Bottom of the lowest band, from local energies, in a body-centred tetragonal lattice with space group I4̄2m

A particle in the infinite continuum has H = −∇² + V, where

V = −0.6 C₁ − C₂
C₁ = cos x cos z + cos y cos z
C₂ = sin x sin y sin 2z

The coordinates are the phases bᵢ·r of the conventional cell's reciprocal basis, so ∇² = ∂x² + ∂y² + 0.75∂z², with energies in units of ħ²b₁²/2m. Reciprocal vectors G = (h, j, l) have integer entries with h + j + l even, and |G|² = h² + j² + 0.75l². Bound the least energy E₀, which is measured from V's mean.

Bounds and percentage ranges are rounded outwards (lower limits down, upper ones up). Percentages come from the printed numbers.

Term by term V ≥ −(0.6×2 + 1×1) = −2.2, and subdividing the cell proves V ≥ v = −1.21. To improve on E₀ ≥ −1.21, write H = (∇ + ∇S)†·(∇ + ∇S) + ε, with S real and periodic. Here ε = V + ∇²S − |∇S|² is the local energy of exp(−S). The first term is nonnegative and annihilates exp(−S), so min ε ≤ E₀ ≤ max ε (Barta).

Build S from C₁ and C₂. Each symmetrized wave C below has −∇²C = tC, so its coefficient in ∇Cᵢ·∇Cⱼ is that in CᵢCⱼ times (tᵢ + tⱼ − t)/2.

wave | t | size at most
C₁ | 1.75 | 2
C₂ | 5 | 1
C₃ = cos x cos y | 2 | 1
C₄ = cos 2z | 3 | 1
C₅ = cos 2x + cos 2y | 4 | 2
C₆ = cos x cos y cos 2z | 5 | 1
C₇ = sin 2x sin y sin z + sin x sin 2y sin z | 5.75 | 2
C₈ = cos 2x cos 2z + cos 2y cos 2z | 7 | 2
C₉ = cos 2x cos 2y | 8 | 1
C₁₀ = sin 2x sin y sin 3z + sin x sin 2y sin 3z | 11.75 | 2
C₁₁ = cos 4z | 12 | 1
C₁₂ = cos 2x cos 4z + cos 2y cos 4z | 16 | 2
C₁₃ = cos 2x cos 2y cos 4z | 20 | 1

C₁² = 1/2 + C₃ + (1/2) C₄ + (1/4) C₅ + C₆ + (1/4) C₈, so |∇C₁|² = 7/8 + (3/4) C₃ + (1/8) C₄ − (1/16) C₅ − (3/4) C₆ − (7/16) C₈
C₁C₂ = (1/4) C₇ + (1/4) C₁₀, so ∇C₁·∇C₂ = (1/8) C₇ − (5/8) C₁₀
C₂² = 1/8 − (1/8) C₅ + (1/8) C₉ − (1/8) C₁₁ + (1/8) C₁₂ − (1/8) C₁₃, so |∇C₂|² = 5/8 − (3/8) C₅ + (1/8) C₉ + (1/8) C₁₁ − (3/8) C₁₂ + (5/8) C₁₃

For S = s₁C₁ + s₂C₂, ε has mean −0.875 s₁² − 0.625 s₂², and its terms include C₁ times −0.6 − 1.75 s₁ and C₂ times −1 − 5 s₂.

The coefficients −12/35 and −0.2 would make ∇²S cancel V. Tuned for a term-by-term estimate, S = −0.34 C₁ − 0.2 C₂ gives
ε = −0.12615 − 0.005 C₁ − 0.0867 C₃ − 0.01445 C₄ + 0.022225 C₅ + 0.0867 C₆ − 0.017 C₇ + 0.050575 C₈ − 0.005 C₉ + 0.085 C₁₀ − 0.005 C₁₁ + 0.015 C₁₂ − 0.025 C₁₃.
The waves add up to at most 0.6125 in size, so E₀ ≥ −0.739.

Tuned for the true minimum, S = −0.28 C₁ − 0.18 C₂ gives
ε = −0.08885 − 0.11 C₁ − 0.1 C₂ − 0.0588 C₃ − 0.0098 C₄ + 0.01705 C₅ + 0.0588 C₆ − 0.0126 C₇ + 0.0343 C₈ − 0.00405 C₉ + 0.063 C₁₀ − 0.00405 C₁₁ + 0.01215 C₁₂ − 0.02025 C₁₃.
At (π/2, π/2, 0), ε ≈ −0.254, and subdivision proves −0.293 ≤ ε ≤ 0.23 everywhere.

Since min ε is concave in S, it can be maximized numerically, and then proved by subdivision. The listed waves join S in order of their terms' sizes in the last ε above. The shortfall is measured from the upper end of −0.1288 ≤ E₀ ≤ −0.1287, which Ritz's method and a Schur complement give in 591 fully symmetric functions (the ground state is positive, so it has that symmetry).

waves in S | rounded coefficients of C₁, C₂ | E₀ ≥ | relative shortfall | time
C₁ and C₂ | −0.28, −0.18 | −0.289 | 125% | 0.1 s
+ C₈, C₁₀ | −0.32, −0.19 | −0.219 | 70% | 0.2 s
+ C₃, C₅, C₆ | −0.33, −0.19 | −0.177 | 38% | 1.6 s
+ C₄, C₇, C₉, C₁₁, C₁₂, C₁₃ | −0.33, −0.20 | −0.153 | 19% | 4.2 s
+ 13 more from the previous row's ε | −0.33, −0.20 | −0.144 | 12% | 0.8 s

The dual of the first row minimizes the energy over densities subject only to the uncertainty relation ⟨−∇²⟩ ≥ (49/64) ⟨C₁⟩²/⟨7/8 + (3/4) C₃ + (1/8) C₄ − (1/16) C₅ − (3/4) C₆ − (7/16) C₈⟩ and those for other mixtures of C₁ and C₂. These means are uncertified:

mean of | relaxed density | ground state
C₁ | 0.68 | 0.35
C₂ | 0.085 | 0.047
−∇² | 0.20 | 0.13

Second-order perturbation theory gives −0.6²×(1/2)/1.75 − 1²×(1/8)/5 ≈ −0.127857, which is provably too high, by 0.65% to 0.74% of |E₀|.